Three different atoms in a one-dimensional trap

Atoms A, B and C of masses 3, 1 and 1 move on a continuous line, each in a harmonic trap with ħ = ω = 1. Pairs repel by gδ(x − x′), with g(AB) = 2, g(AC) = 5 and g(BC) = 2. E is the lowest level of even parity of the internal motion, without the centre of mass's ½.

Bounds are rounded outwards (lower ones down, upper ones up). Gaps come from the printed numbers.

In mass-scaled coordinates this is a plane oscillator, where a pair of reduced mass μ makes a δ line of strength γ = g√μ: 2√(3/4) = 1.7321 for AB, 5√(3/4) = 4.3301 for AC and 2√(1/2) = 1.4142 for BC. Each ordering fills a wedge of angle φ, with cos²φ = (3/4) × (3/4)/3² = 1/16 (75.52°) for BAC, cos²φ = (3/4) × (1/2)/1² = 3/8 (52.24°) for ABC and cos²φ = (3/4) × (1/2)/1² = 3/8 (52.24°) for ACB. Free levels are 1, 3, 3, 3, 5, 5, 5, 5, …, and hard cores on all three pairs give 1 + 180°/75.52° in BAC, so 1 ≤ E ≤ 3.384.

In the free state with (0, 0) quanta along and across AB, √π V = 1.7321 + 4.3301 + 1.4142 ≈ 7.476, so first order estimates 1 + 7.476/√π = 5.218, beyond even the hard-core value.

Weinstein weakens each line by letting it act on only n Hermite modes. With G their free resolvent, each negative eigenvalue of 1/γ + G(ε) is a level lifted above ε. Take ε = 2.26 and the mode exp(−x²/2), which leaves 1.76 for the motion across. On one line G = Γ(−0.63)/2Γ(−0.13) = 0.22666. Between lines √π G = Σⱼ C(2j, j) 4⁻ʲ cos²ʲφ/(2j + 1 − ε):
AB and AC: −1/1.26 + (1/32)/0.74 + (3/2048)/2.74 + 7.63×10⁻⁵/4.74 + 4.17×10⁻⁶/6.74 + …, so the whole series gives G = −0.42363
AB and BC: −1/1.26 + (3/16)/0.74 + (27/512)/2.74 + (135/8192)/4.74 + 0.00541/6.74 + …, so G = −0.29138
AC and BC: −1/1.26 + (3/16)/0.74 + (27/512)/2.74 + (135/8192)/4.74 + 0.00541/6.74 + …, so G = −0.29138.
On AB, AC and BC, 1/γ + G = [[0.57735 + 0.22666, −0.42363, −0.29138], [−0.42363, 0.23094 + 0.22666, −0.29138], [−0.29138, −0.29138, 0.70711 + 0.22666]], with eigenvalues −0.0026, 1.03 and 1.17. Of one free level under 2.26, none can stay, so E ≥ 2.26. At 2.31, [[0.851, −0.405, −0.264], [−0.405, 0.505, −0.264], [−0.264, −0.264, 0.981]] lifts zero of one, too few.

Rayleigh–Ritz with polynomials in each wedge's polar coordinates gives upper bounds. Gaps are relative to the shift from 1, about 1.68.
n | trial functions | lower | upper | gap | time
1 | 7 | 2.26 | 2.79 | 32% | 0.11 s
2 | 19 | 2.646 | 2.686 | 2.4% | 0.13 s
4 | 61 | 2.6784 | 2.6844 | 0.36% | 0.15 s
8 | 127 | 2.6829 | 2.6844 | 0.089% | 0.22 s
16 | 271 | 2.68395 | 2.68437 | 0.025% | 0.46 s
32 | 433 | 2.68423 | 2.68437 | 0.0083% | 1.1 s
So 2.68423 ≤ E ≤ 2.68437. Eight modes give 2.079 without AB (whose trial ⟨V⟩ is 0.306), 1.919 without AC (whose trial ⟨V⟩ is 0.176) and 2.265 without BC (whose trial ⟨V⟩ is 0.167).

The same methods enclose the other low levels of this symmetry.
level | free | bounds (lower at n = 8) | all cores hard
second | 3 | [3.429720, 3.429776] | 1 + 180°/52.24° ≈ 4.446 in ABC
third | 3 | [4.016027, 4.016032] | 1 + 180°/52.24° ≈ 4.446 in ACB
fourth | 3 | [4.5439, 4.5485] | 3 + 180°/75.52° ≈ 5.383 in BAC
fifth | 5 | [5.303632, 5.303644] | 1 + 360°/75.52° ≈ 5.767 in BAC
sixth | 5 | [5.38627, 5.38639] | 3 + 180°/52.24° ≈ 6.446 in ABC

Scaling all couplings:
g(AB), g(AC), g(BC) | lower at n = 16 | upper
0.2, 0.5, 0.2 | 1.368658 | 1.368678
1, 2.5, 1 | 2.20766 | 2.20800
4, 10, 4 | 3.05033 | 3.05058
20, 50, 20 | 3.325209 | 3.325260